One- and two-photon Jaynes–Cummings model: second level of a sector

A doublet (σz = ±1, σ₊ = σ₋† = |↑⟩⟨↓|) couples to an untruncated oscillator a. In units of a's quantum,
H = a†a + 0.1σz + 0.6(a²σ₊ + a†²σ₋) + 0.8(aσ₊ + a†σ₋).
Enclose the second-lowest eigenvalue E among the states that H connects to |1,↓⟩ (one quantum).

Bounds are rounded outwards (lower ones down, upper ones up). Gaps come from the printed numbers.

a²σ₊ annihilates |1,↓⟩, and aσ₊ and a†²σ₋ alternately generate |1,↓⟩, |0,↑⟩, |2,↓⟩, |1,↑⟩, |3,↓⟩, …. In this chain d(n) = ⟨n|H|n⟩ and β(n) = ⟨n−1|H|n⟩², counting sites from 0.
|j+1,↓⟩: d(2j) = (j+1) − 0.1 = j + 0.9, β(2j) = 0.36j(j+1).
|j,↑⟩: d(2j+1) = j + 0.1, β(2j+1) = 0.64(j+1).
Thus d = 0.9, 0.1, 1.9, 1.1, 2.9, 2.1, 3.9, 3.1, … and β = 0, 0.64, 0.72, 1.28, 2.16, 1.92, 4.32, 2.56, ….

For any weight q > 0, a link can lower the energy by at most qψ(n)² + (β/q)ψ(n−1)², by a completed square. So H ≥ diag R, with R(n) = d(n) − q(n) − β(n+1)/q(n+1) and q(0) = 0. For the tail, q(2j) = 0.64(j+1) and q(2j+1) = 0.32(j+1) give, for n ≥ 1,
R(2j) = j + 0.9 − 0.64(j+1) − 2 = 0.36j − 1.74,
R(2j+1) = j + 0.1 − 0.32(j+1) − 0.5625(j+1) = 0.1175j − 0.7825.
Beyond site 15, R(n) ≥ R(17) = 0.1575 ≥ x = −0.419, so there the pivots of H − x, eliminated inwards by p(n) = d(n) − x − β(n+1)/p(n+1), are at least q(n). From q(16) = 5.76, rounding down:
p(15): 7.519 − 25.92/5.76 → 3.019
p(14): 8.319 − 5.12/3.019 → 6.623
p(13): 6.519 − 20.16/6.623 → 3.475
p(12): 7.319 − 4.48/3.475 → 6.029
p(11): 5.519 − 15.12/6.029 → 3.011
p(10): 6.319 − 3.84/3.011 → 5.043
p(9): 4.519 − 10.8/5.043 → 2.377
p(8): 5.319 − 3.2/2.377 → 3.972
p(7): 3.519 − 7.2/3.972 → 1.706
p(6): 4.319 − 2.56/1.706 → 2.818
p(5): 2.519 − 4.32/2.818 → 0.985
p(4): 3.319 − 1.92/0.985 → 1.369
p(3): 1.519 − 2.16/1.369 → −0.059
p(2): 2.319 + 1.28/0.059 → 24.013
p(1): 0.519 − 0.72/24.013 → 0.489
p(0): 1.319 − 0.64/0.489 → 0.01
With one negative pivot, Sylvester's law of inertia allows at most one level below x, so E ≥ −0.419.

Cutting the chain after site 15 can only raise each level (Ritz). At x = −0.417, rounding up:
p(15): 7.517 → 7.517
p(14): 8.317 − 5.12/7.517 → 7.636
p(13): 6.517 − 20.16/7.636 → 3.877
p(12): 7.317 − 4.48/3.877 → 6.162
p(11): 5.517 − 15.12/6.162 → 3.064
p(10): 6.317 − 3.84/3.064 → 5.064
p(9): 4.517 − 10.8/5.064 → 2.385
p(8): 5.317 − 3.2/2.385 → 3.976
p(7): 3.517 − 7.2/3.976 → 1.707
p(6): 4.317 − 2.56/1.707 → 2.818
p(5): 2.517 − 4.32/2.818 → 0.984
p(4): 3.317 − 1.92/0.984 → 1.366
p(3): 1.517 − 2.16/1.366 → −0.064
p(2): 2.317 + 1.28/0.064 → 22.317
p(1): 0.517 − 0.72/22.317 → 0.485
p(0): 1.317 − 0.64/0.485 → −0.002
Two are negative, so E < −0.417.

Likewise, with more digits and enough sites to converge, for levels 1 to 3:
level | uncoupled | lower | upper
1 | 0.1 | −0.7815 | −0.7814
2 | 0.9 | −0.4177 | −0.4176
3 | 1.1 | −0.0250 | −0.0249
Levels 1 and 2 stay at least 0.363 apart.

Levels 1 to 3 have the mean spacing D ≈ 0.378. Each row is a separate certificate, whose pivots keep more digits than the worked ones.
last site kept | lower (pivots) | upper (chain cut there) | gap/D | time
1 | −1.38 (tail) | 1.40 | 7.4 | 3 ms
4 | −0.66 (tail) | −0.03 | 1.7 | 3 ms
8 | −0.465 | −0.380 | 0.22 | 4 ms
12 | −0.4198 | −0.4160 | 0.010 | 5 ms
17 | −0.417646 | −0.417619 | 7.1e-5 | 5 ms
22 | −0.417630244 | −0.417630220 | 6.3e-8 | 5 ms
(tail): set by the least R further out.

The uncertified eigenvector's largest weights are 21% on |2,↑⟩, 20% on |0,↑⟩ and 12% on |4,↓⟩, with ⟨a†a⟩ ≈ 2.13 and ⟨σz⟩ ≈ 0.284.